Charge transfer with three strictly correlated electrons on 7 sites of a triangular lattice

A finite lattice model has three electrons, at most one per site. Along two unit vectors at 60°, the sites are A (3,0), B (4,0), C (3,2), D (4,2), E (2,3), F (0,4), G (1,4). The Coulomb pair energy 60/r is rounded to w = 60, 35, 30, 23, 17, 17, 15 at squared distances r² = 1, 3, 4, 7, 12, 13, 16. For 0 ≤ x ≤ 0.7 the mean occupations are ρ = A x, B 0.5, C x, D 0.5, E 0.7 − x, F 0.4, G 0.9 − x. A plan is a mixture of configurations (lists of occupied sites) with these means, and V(x) is the least mean repulsion of any plan.

The pair energies are
   B  C  D  E  F  G
A 60 30 23 23 17 17
B    35 30 23 15 17
C       60 60 23 30
D          35 17 23
E             35 60
F                60

Lower bounds. For a potential u on the sites, let c be the least of repulsion minus summed u over the 35 configurations. Averaging over a plan gives V(x) ≥ c + Σ u_i ρ_i(x), a line of slope u_A + u_C − u_E − u_G. Each u below is optimal at the stated x, and a configuration that attains c is in brackets.
1. At x = 0, u = (0, 7, 37, 25, 55, 37, 68) has c = 63 − 93 = −30 (ADG) and Σuρ = 130.5 − 86x, so V ≥ 100.5 − 86x.
2. At x = 0.7, u = (52, 55, 56, 43, 24, 0, 6) has c = 125 − 163 = −38 (ABC) and Σuρ = 71.2 + 78x, so V ≥ 33.2 + 78x.
3. Lines 1 and 2 cross at x ≈ 0.41, where u = (0, 5, 33, 19, 33, 6, 15) has c = 77 − 48 = 29 (ACG) and Σuρ = 51 − 15x, so V ≥ 80 − 15x.
4. Lines 1 and 3 cross at x ≈ 0.29, where u = (0, 7, 33, 21, 51, 37, 64) has c = 63 − 85 = −22 (ADG) and Σuρ = 122.1 − 82x, so V ≥ 100.1 − 82x.
5. Lines 2 and 3 cross at x ≈ 0.50, where u = (52, 57, 59, 45, 27, 0, 9) has c = 125 − 168 = −43 (ABC) and Σuρ = 78 + 75x, so V ≥ 35 + 75x.

Upper bounds. At both ends, and wherever the highest line changes, a plan attains it:
x = 0: 0.5 BEG + 0.3 DFG + 0.1 DEF + 0.1 DEG costs 0.5·100 + 0.3·100 + 0.1·87 + 0.1·118 = 100.5.
Lines 1 and 4, x = 0.4/4 = 0.1: 0.4 BEG + 0.2 DEF + 0.2 DFG + 0.1 ADG + 0.1 BCG costs 0.4·100 + 0.2·87 + 0.2·100 + 0.1·63 + 0.1·82 = 91.9.
Lines 4 and 3, x = 20.1/67 = 0.3: 0.3 ADG + 0.3 BCG + 0.2 BEF + 0.2 DEF costs 0.3·63 + 0.3·82 + 0.2·73 + 0.2·87 = 75.5.
Lines 3 and 5, x = 45/90 = 0.5: 0.4 BCF + 0.3 ADG + 0.2 ADE + 0.1 BCG costs 0.4·73 + 0.3·63 + 0.2·81 + 0.1·82 = 72.5.
Lines 5 and 2, x = 1.8/3 = 0.6: 0.4 BCF + 0.3 ADG + 0.1 ABC + 0.1 ACD + 0.1 ADE costs 0.4·73 + 0.3·63 + 0.1·125 + 0.1·113 + 0.1·81 = 80.
x = 0.7: 0.3 BCF + 0.2 ABC + 0.2 ACD + 0.2 ADG + 0.1 ADF costs 0.3·73 + 0.2·125 + 0.2·113 + 0.2·63 + 0.1·57 = 87.8.
Mixing neighbouring plans attains it in between, so V is exact throughout. Its greatest sag below its end-to-end chord is 19.56, and relative to that the largest gap was 44% with 2 lines, 3.9% with 3 and 1.5% with 4.

At a kink two potentials are optimal, so their difference stops a combination of counts n from fluctuating:
x | slope | in every optimal plan
0.1 | −86 → −82 | n(ABF) = 1
0.3 | −82 → −15 | 2n(AC) − 16n(E) − 29n(F) − 47n(G) = −45, and also n(EG) = 1
0.5 | −15 → 75 | 29n(AB) + 16n(CD) = 45
0.6 | 75 → 78 | 3n(AF) + n(BD) = 4
For any bias b between −15 and 75, V(x) − bx is least at x = 0.5.